Stability against breakup of t d p K⁻ π⁻

Five point charges move in continuous three-dimensional space, with H = Σ pᵢ²/2mᵢ + Σᵢ<ⱼ qᵢqⱼ/rᵢⱼ and ħ = 1. Particles 1 to 5 are t, d, p, K⁻, π⁻, with charges +1, +1, +1, −1, −1 and masses 26.58, 17.75, 8.88, 4.672, 1.321 in muon masses, so that energies are in muonic hartree. Only Coulomb forces act, and nothing decays. E is the bottom of the spectrum, at zero total momentum. Labels such as 14 name groups of particles. Is there a bound state, and by how much?

All bounds are rounded outwards (lower ones down, upper ones up). Percentages come from the printed numbers and, except the first trial function's, are rounded down.

By the HVZ theorem the continuum starts at the lowest breakup into two fragments. A trial energy proves binding only against lower bounds on those. A fragment with no attraction counts as 0, and a pair with attraction −g/r and ν = 1/mᵢ + 1/mⱼ has −g²/(2ν). Triples are bounded below by a verified local energy (Barta) or by their pairs, and quadruples by a splitting into triples. Upper bounds come from Gaussians or from their own breakups. Rounded outwards:
14 (t K⁻): g = 1, ν = 1/26.58 + 1/4.672, energy [−1.98679, −1.98678]
15 (t π⁻): g = 1, ν = 1/26.58 + 1/1.321, energy [−0.62923, −0.62922]
24 (d K⁻): g = 1, ν = 1/17.75 + 1/4.672, energy [−1.84926, −1.84925]
25 (d π⁻): g = 1, ν = 1/17.75 + 1/1.321, energy [−0.61475, −0.61474]
34 (p K⁻): g = 1, ν = 1/8.88 + 1/4.672, energy [−1.53068, −1.53067]
35 (p π⁻): g = 1, ν = 1/8.88 + 1/1.321, energy [−0.57497, −0.57496]
124 (t d K⁻): [−2.08680, −2.07829], at least 4.6% below its pair 14
125 (t d π⁻): [−0.69787, −0.69627], at least 10% below its pair 15
134 (t p K⁻): [−1.99536, −1.98799], at least 0.060% below its pair 14
135 (t p π⁻): [−0.67049, −0.66836], at least 6.2% below its pair 15
145 (t K⁻ π⁻): [−1.98970, −1.98678], not shown to be below its pair 14
234 (d p K⁻): [−1.87090, −1.85846], at least 0.49% below its pair 24
235 (d p π⁻): [−0.65855, −0.65654], at least 6.7% below its pair 25
245 (d K⁻ π⁻): [−1.85200, −1.84925], not shown to be below its pair 24
345 (p K⁻ π⁻): [−1.53324, −1.53067], not shown to be below its pair 34
1234 (t d p K⁻): [−2.80804, −2.07829]
1235 (t d p π⁻): [−1.05986, −0.69627]
1245 (t d K⁻ π⁻): [−3.11943, −2.71447]
1345 (t p K⁻ π⁻): [−2.87497, −2.57477]
2345 (d p K⁻ π⁻): [−2.75550, −2.44888]

The breakups are:
fragments | their charges | energy
1245 + 3 | 0, +1 | [−3.11943, −2.71447]
124 + 35 | +1, 0 | [−2.66177, −2.65325]
235 + 14 | +1, 0 | [−2.64534, −2.64332]
134 + 25 | +1, 0 | [−2.61011, −2.60273]
1345 + 2 | 0, +1 | [−2.87497, −2.57477]
135 + 24 | +1, 0 | [−2.51975, −2.51761]
234 + 15 | +1, 0 | [−2.50013, −2.48768]
2345 + 1 | 0, +1 | [−2.75550, −2.44888]
125 + 34 | +1, 0 | [−2.22855, −2.22694]
1234 + 5 | +2, −1 | [−2.80804, −2.07829]
145 + 23 | −1, +2 | [−1.98970, −1.98678]
245 + 13 | −1, +2 | [−1.85200, −1.84925]
345 + 12 | −1, +2 | [−1.53324, −1.53067]
1235 + 4 | +2, −1 | [−1.05986, −0.69627]
123 + 45 | +3, −2 | 0
The threshold is in [−3.11943, −2.71447].

A first trial function is exp(−Σ aᵢⱼrᵢⱼ²), with a₁₄ = 4.5, a₁₅ = 0.0039, a₂₄ = 0.026, a₂₅ = 0.42, a₃₄ = 0.018, a₃₅ = 0.0025 and the rest zero. Its kinetic energy is (3/2)Σaν ≈ (3/2)(4.5 × 0.2517 + 0.0039 × 0.7946 + 0.026 × 0.2704 + 0.42 × 0.8133 + 0.018 × 0.3267 + 0.0025 × 0.8696) ≈ 2.239. Each ⟨1/r⟩ is √(8/(πΩ)), where Ω is the pair's resistance in a network of conductances aᵢⱼ: Ω₁₂ = 31.41, Ω₁₃ = 49.48, Ω₁₄ = 0.2221, Ω₁₅ = 32.87, Ω₂₃ = 73.00, Ω₂₄ = 31.25, Ω₂₅ = 2.353, Ω₃₄ = 49.27, Ω₃₅ = 74.00, Ω₄₅ = 32.71. The potential energy is 0.2847 + 0.2269 − 3.386 − 0.2783 + 0.1868 − 0.2855 − 1.040 − 0.2273 − 0.1855 + 0.2790 ≈ −4.425. The total, about −2.186, is 30% short of −3.11943.

Sums of such Gaussians, with every aᵢⱼ locally optimized as a random search adds terms, under a growing cap on their widths, give in ball arithmetic the upper bounds U. Margins are relative, and rounded down.
Gaussians | U | margin below −3.11943 | below −2.71447 (no proof) | seconds
1 | −2.099 | −32.8% | −22.7% | 0.2
4 | −2.436 | −22.0% | −10.3% | 0.9
12 | −2.474 | −20.7% | −8.86% | 2.4
35 | −2.70789 | −13.2% | −0.243% | 4.9
100 | −2.71455 | −13.0% | 0.00294% | 12
300 | −2.76369 | −11.5% | 1.81% | 48
With one Gaussian, this search didn't improve on the function above.

The best U is 0.049 below the fragments' own upper bound, but two upper bounds prove nothing. Binding stays unproved until 1245 + 3 and 1345 + 2 can be shown to lie above −2.76369. A separate splitting of H into triples gives E ≥ −4.3391, so the binding energy is at most 1.63.

In the last trial state (⟨1/r⟩ is rounded so as to raise the energy, and ⟨r⟩ is uncertified):
pairs | qᵢqⱼ | ⟨1/r⟩ | ⟨r⟩ | ⟨r⟩ of the pair alone
12 | +1 | 1.3820 | 0.888 | –
13 | +1 | 0.57219 | 2.15 | –
14 | −1 | 3.1370 | 0.523 | 0.377
15 | −1 | 0.96908 | 1.51 | 1.19
23 | +1 | 0.53865 | 2.22 | –
24 | −1 | 2.3168 | 0.732 | 0.406
25 | −1 | 1.0064 | 1.49 | 1.22
34 | −1 | 0.62753 | 2.15 | 0.490
35 | −1 | 0.83337 | 1.85 | 1.30
45 | +1 | 0.87014 | 1.57 | –